The saturation field of a spin-½ Heisenberg strip with four sites and one heptagon per cell

Each cell n ∈ ℤ has spins aₙ, bₙ, cₙ and dₙ of length ½ (ħ = 1), and

H = H₀ − h Sᶻ_total, with H₀ = Σₙ [aₙ·bₙ + bₙ·aₙ₊₁ + aₙ·dₙ + cₙ·aₙ₊₁ + dₙ·cₙ₊₁].

Bracket h_sat, the least h at which the polarized state is a ground state.

Upper bounds are rounded up.

The polarized state has ⟨H₀⟩ = 1.25 per cell. A magnon (one spin lowered by a step) of momentum k costs an eigenvalue of h + T, where the Hermitian matrix T has

T_aa = −2, T_bb = −1, T_cc = −1, T_dd = −1, T_ab = 0.5 (1 + e^(−ik)), T_ac = 0.5 e^(−ik), T_ad = 0.5, T_bc = 0, T_bd = 0, T_cd = 0.5 e^(−ik).

With u = cos k, det(h + T) = h⁴ − 5h³ − 0.5uh² + 7.75h² + 0.5u²h + uh − 4.5h − 0.5u² − 0.375u + 0.875. This is h(h − 1.5)(h² − 3.5h + 2) at k = 0 and (h − 1)(h − 1.5)(h² − 2.5h + 0.5) at k = π. Over all k, the largest root in h occurs at k ≈ 0.193π. Below it a magnon lowers the energy, so h_sat ≥ h₁ ≈ 2.78459.

For each spin let ν = ½ − Sᶻ and β = S⁺. Then, summing the quadratic form over sites, H = const + β†(h + T)β + V, with

V = Σₙ [ν(aₙ)ν(bₙ) + ν(bₙ)ν(aₙ₊₁) + ν(aₙ)ν(dₙ) + ν(cₙ)ν(aₙ₊₁) + ν(dₙ)ν(cₙ₊₁)].

Every part is nonnegative at h₁, so h_sat = h₁ exactly.

For comparison, H is the sum of the translates of

K = a₂·b₂ + b₂·a₃ + a₂·d₂ + c₂·a₃ + d₁·c₂ − h[(1/2) (aᶻ₂ + aᶻ₃ + dᶻ₁ + dᶻ₂) + bᶻ₂ + cᶻ₂],

whose polarized state lies below all its states with 1, 2, 3 and 4 magnons beyond h ≈ 2.943, 2.679, 2.169 and 1.356 respectively (no larger number needs more than the highest of these), so h_sat ≤ 2.943. Adding to K the best terms that cancel between translates gives 2.78460.

With coupling g on dₙ·cₙ₊₁, the cluster c₁…b₃ confirms each h₁ as h_sat to 0.00001:

g | h₁ | reached at
−1 | (7 + √17)/4 ≈ 2.7808 | k = 0
0.25 | (7 + √17)/4 ≈ 2.7808 | k = 0
0.5 | (7 + √17)/4 ≈ 2.7808 | k = 0
1.5 | 2.8820 | k ≈ 0.379π
2 | 3.0974 | k ≈ 0.441π
3 | 3.8078 | k ≈ 0.481π